Moment hierarchy for the spin-1/2 anisotropic XY model in a field on a modulated body-centred cubic lattice, J = (1, 0.3), η = −0.5, h = 2.5

Spins 1/2 with Pauli matrices X, Y, Z sit on an infinite body-centred cubic lattice with a periodic pattern of couplings. Its 3D cell has four sites (A, B1, B2, C), and B1(0,1,0) is B1 shifted by (0,1,0) cells. Each cell's 16 bonds form two symmetry classes:
class 1, J₁ = 1: A–B1, A–B1(0,1,0), A–B1(0,0,−1), A–B1(1,1,0), A–B2, A–B2(0,0,−1), A–B2(0,−1,−1), A–B2(−1,−1,−1) (making a connected net)
class 2, J₂ = 0.3: B1–C, B1–C(1,0,0), B1–C(0,−1,0), B1–C(0,−1,−1), B2–C, B2–C(1,0,0), B2–C(1,1,0), B2–C(1,1,1) (making a connected net)
H = Σ J (XᵢXⱼ + η YᵢYⱼ) − h Σ Zᵢ counts each bond once, with η = −0.5 and h = 2.5. Bound the ground-state energy per site, e.

Bounds and proved ranges are rounded outwards (lower ends down, upper ends up). Gaps and percentages come from the printed numbers.

Let x₁, x₂ be the means of ⟨XX⟩ over each class, y₁, y₂ those of ⟨YY⟩ over each class and m(A), m(B), m(C) those of ⟨Z⟩ over each letter's sites. Then e = 2x₁ + 0.6 x₂ − y₁ − 0.3 y₂ − 0.625 m(A) − 1.25 m(B) − 0.625 m(C). Squares give a first bound. Products are symmetrized, so that anticommuting strings cancel, and a string outside H is bounded by ±1.
Call A site 0 and B1, B2, B1(0,1,0), B1(0,0,−1), B2(0,0,−1), B1(1,1,0), B2(0,−1,−1), B2(−1,−1,−1) sites 1 to 8, with T₁ = X₀X₁+X₀X₂+X₀X₃+X₀X₄+X₀X₅+X₀X₆+X₀X₇+X₀X₈, T₂ = Y₀Y₁+Y₀Y₂+Y₀Y₃+Y₀Y₄+Y₀Y₅+Y₀Y₆+Y₀Y₇+Y₀Y₈ and T₃ = Z₀. For V = −1.77 − 0.15 T₁ + 0.09 T₂ + T₃,
  0 ≤ V² = 3.1329 + 0.531 T₁ − 0.3186 T₂ − 3.54 T₃ + 0.0225 T₁² − 0.027 T₁T₂ − 0.3 T₁T₃ + 0.0081 T₂² + 0.18 T₂T₃ + T₃².
On average T₁ = 8x₁, T₂ = 8y₁, T₃ = m(A), T₁² ≤ 64, T₁T₂ ≥ −8, T₁T₃ = 0, T₂² ≤ 64, T₂T₃ = 0 and T₃² = 1, so 4.248 x₁ − 2.5488 y₁ − 3.54 m(A) ≥ −6.3073.
Call B1 site 0 and A, A(0,−1,0), A(0,0,1), A(−1,−1,0), C, C(1,0,0), C(0,−1,0), C(0,−1,−1) sites 1 to 8, with T₁ = X₀X₁+X₀X₂+X₀X₃+X₀X₄, T₂ = X₀X₅+X₀X₆+X₀X₇+X₀X₈, T₃ = Y₀Y₁+Y₀Y₂+Y₀Y₃+Y₀Y₄, T₄ = Y₀Y₅+Y₀Y₆+Y₀Y₇+Y₀Y₈ and T₅ = Z₀. For V = −1.63 − 0.25 T₁ − 0.02 T₂ + 0.11 T₃ + 0.02 T₄ + T₅,
  0 ≤ V² = 2.6569 + 0.815 T₁ + 0.0652 T₂ − 0.3586 T₃ − 0.0652 T₄ − 3.26 T₅ + 0.0625 T₁² + 0.01 T₁T₂ − 0.055 T₁T₃ − 0.01 T₁T₄ − 0.5 T₁T₅ + 0.0004 T₂² − 0.0044 T₂T₃ − 0.0008 T₂T₄ − 0.04 T₂T₅ + 0.0121 T₃² + 0.0044 T₃T₄ + 0.22 T₃T₅ + 0.0004 T₄² + 0.04 T₄T₅ + T₅².
On average T₁ = 4x₁, T₂ = 4x₂, T₃ = 4y₁, T₄ = 4y₂, T₅ = m(B), T₁² ≤ 16, T₁T₂ ≤ 16, T₁T₃ ≥ −4, T₁T₄ = 0, T₁T₅ = 0, T₂² ≤ 16, T₂T₃ = 0, T₂T₄ ≥ −4, T₂T₅ = 0, T₃² ≤ 16, T₃T₄ ≤ 16, T₃T₅ = 0, T₄² ≤ 16, T₄T₅ = 0 and T₅² = 1, so 3.26 x₁ + 0.2608 x₂ − 1.4344 y₁ − 0.2608 y₂ − 3.26 m(B) ≥ −5.3169.
Call C site 0 and B1, B2, B1(−1,0,0), B1(0,1,0), B2(−1,0,0), B1(0,1,1), B2(−1,−1,0), B2(−1,−1,−1) sites 1 to 8, with T₁ = X₀X₁+X₀X₂+X₀X₃+X₀X₄+X₀X₅+X₀X₆+X₀X₇+X₀X₈, T₂ = Y₀Y₁+Y₀Y₂+Y₀Y₃+Y₀Y₄+Y₀Y₅+Y₀Y₆+Y₀Y₇+Y₀Y₈ and T₃ = Z₀. For V = −1.34 − 0.1 T₁ + 0.04 T₂ + T₃,
  0 ≤ V² = 1.7956 + 0.268 T₁ − 0.1072 T₂ − 2.68 T₃ + 0.01 T₁² − 0.008 T₁T₂ − 0.2 T₁T₃ + 0.0016 T₂² + 0.08 T₂T₃ + T₃².
On average T₁ = 8x₂, T₂ = 8y₂, T₃ = m(C), T₁² ≤ 64, T₁T₂ ≥ −8, T₁T₃ = 0, T₂² ≤ 64, T₂T₃ = 0 and T₃² = 1, so 2.144 x₂ − 0.8576 y₂ − 2.68 m(C) ≥ −3.602.
Multiplying by 0.1766, 0.3834 and 0.2332 and adding gives e ≥ −3.99236 + R, with the remainder R = −0.00009 x₁ + 0.00003 x₂ + 0.00007 y₁ − 0.00002 y₂ + 0.00017 m(A) − 0.00012 m(B) − 0.00003 m(C) (rounded away from zero). Since x₁ ≤ 1, x₂ ≥ −1, y₁ ≥ −1, y₂ ≤ 1, m(A) ≥ −1, m(B) ≤ 1 and m(C) ≤ 1, R ≥ −0.00053. So e ≥ −3.9929.

Any state bounds e from above. These repeat a unit along the given cell vectors, perhaps with commuting or disjoint gates on top, so that interval arithmetic can evaluate them on the infinite lattice.
optimized unit | repeated by | e ≤
four unentangled spins | (1,0,0) (0,1,0) (0,0,1) | −3.2796
four spins with 16 commuting gates exp(−iθSᶻSᶻ), one a bond, in local axes | (1,0,0) (0,1,0) (0,0,1) | −3.3297
one 16-site cluster | (1,2,1) (1,1,−1) (1,0,1) | −3.3047
one 16-site cluster joined by three 4-site gates | (1,2,1) (1,1,−1) (1,0,1) | −3.3177

The matrix ⟨P†Q⟩ over any list of operators is positive semidefinite in every state. A ground state averaged over symmetries keeps its energy, so entries can be equated under translations and 48 point operations, and many vanish or coincide by spin symmetries and time reversal. Optimizing over the remaining entries, or moments, is a semidefinite program, whose dual certificate is verified in interval arithmetic. Lists are centred on A, B1 and C, with 1 included, and reach is the sum of an operator's sites' distances from the centre, in bonds. For example, with A, B1, B2, B1(0,1,0) as sites 0 to 3, the matrix's real part includes
P \ Q | X₀ | X₁ | X₂ | iZ₀Y₂ | iZ₀Y₃
X₀ | 1 | x₁ | x₁ | y₁ | y₁
X₁ | x₁ | 1 | ⟨X₁X₂⟩ | 0 | 0
X₂ | x₁ | ⟨X₁X₂⟩ | 1 | −⟨Z₀Z₂⟩ | 0
iZ₀Y₂ | y₁ | 0 | −⟨Z₀Z₂⟩ | 1 | ⟨Y₂Y₃⟩
iZ₀Y₃ | y₁ | 0 | 0 | ⟨Y₂Y₃⟩ | 1

rung | operators added (how many at each centre) | moments | e ≥ | relative gap to −3.3297 | seconds
1 | X, Y, Z to reach 1 (27+27+27); H's own bond strings to reach 1 (16+16+16) | 57 | −3.4263 | 2.9% | <0.1
2 | X, Y, Z to reach 3 (273+273+273); H's own bond strings to reach 3 (128+128+128) | 804 | −3.4164 | 2.6% | 3
3 | other Pauli strings on bonds to reach 1 (56+56+56) | 1246 | −3.3486 | 0.57% | 5
4 | other Pauli strings on bonds to reach 3 (448+448+448) | 2731 | −3.3410 | 0.34% | 35

Starting from rung 3's −3.3486, each group of operators is either dropped or extended by one shell, and the extensions' gains were used to choose rung 4:
operators | e ≥ if dropped | next reach (how many) | moments | e ≥ if extended
X, Y, Z | −3.4131 | 4 (567+567+567) | 1903 | −3.3456
H's own bond strings | −3.3517 | not run | – | –
other Pauli strings on bonds | −3.4164 | 3 (448+448+448) | 2731 | −3.3410
Dropping other Pauli strings on bonds costs most, 0.0678 or 359% of that rung's gap. Of the extensions that were run, that of other Pauli strings on bonds gains most, 0.0076 or 40% of that rung's gap.

Rung 4 raises the −3.9929 worked out above to −3.3410, with a separate certificate that isn't printed. So −3.3410 ≤ e ≤ −3.3297, which is 0.0501 to 0.0614 below the unentangled state's −3.2796. Diagonalizing 16 sites with periods (1,2,1) (1,0,1) (1,0,−1) gives an uncertified −3.3396. Minimizing and maximizing a mean under rung 3 and e ≤ −3.3297 bounds it too.
symmetry-averaged mean | rung 4, uncertified | best trial state | proved range
x₁ | −0.782 | −0.792 | −0.858 to −0.683
x₂ | −0.536 | −0.545 | −0.681 to −0.373
y₁ | 0.076 | 0.063 | not run
y₂ | 0.040 | 0.033 | not run
m(A) | 0.377 | 0.368 | not run
m(B) | 0.515 | 0.506 | not run
m(C) | 0.780 | 0.776 | 0.627 to 0.896
XX on A–C (2 steps) | 0.560 | not run | 0.383 to 0.714
XX on A–A(1,0,0) (2 steps) | 0.818 | not run | 0.674 to 0.917
XX on A–B1(1,0,0) (3 steps) | −0.761 | not run | −0.848 to −0.640
XX on A–B1(0,−1,0) (3 steps) | −0.760 | not run | not run
XX on A–A(1,0,1) (4 steps) | 0.819 | not run | not run

At other values of h, rung 3 and a state with commuting gates, its repeating unit and angles chosen afresh for each row, give these bounds, beside some of the rung's uncertified means:
h | e ≥ | e ≤ | relative gap | m(A) | m(B) | m(C) | XX on A–C
1 | −2.7497 | −2.7432 | 0.24% | 0.14 | 0.21 | 0.40 | 0.89
1.5 | −2.8967 | −2.8872 | 0.33% | 0.21 | 0.31 | 0.56 | 0.80
2 | −3.0975 | −3.0838 | 0.44% | 0.30 | 0.42 | 0.68 | 0.68
3 | −3.6469 | −3.6219 | 0.69% | 0.48 | 0.62 | 0.85 | 0.44
3.5 | −3.9894 | −3.9584 | 0.78% | 0.58 | 0.71 | 0.90 | 0.32
4.5 | −4.7964 | −4.7611 | 0.74% | 0.80 | 0.88 | 0.97 | 0.12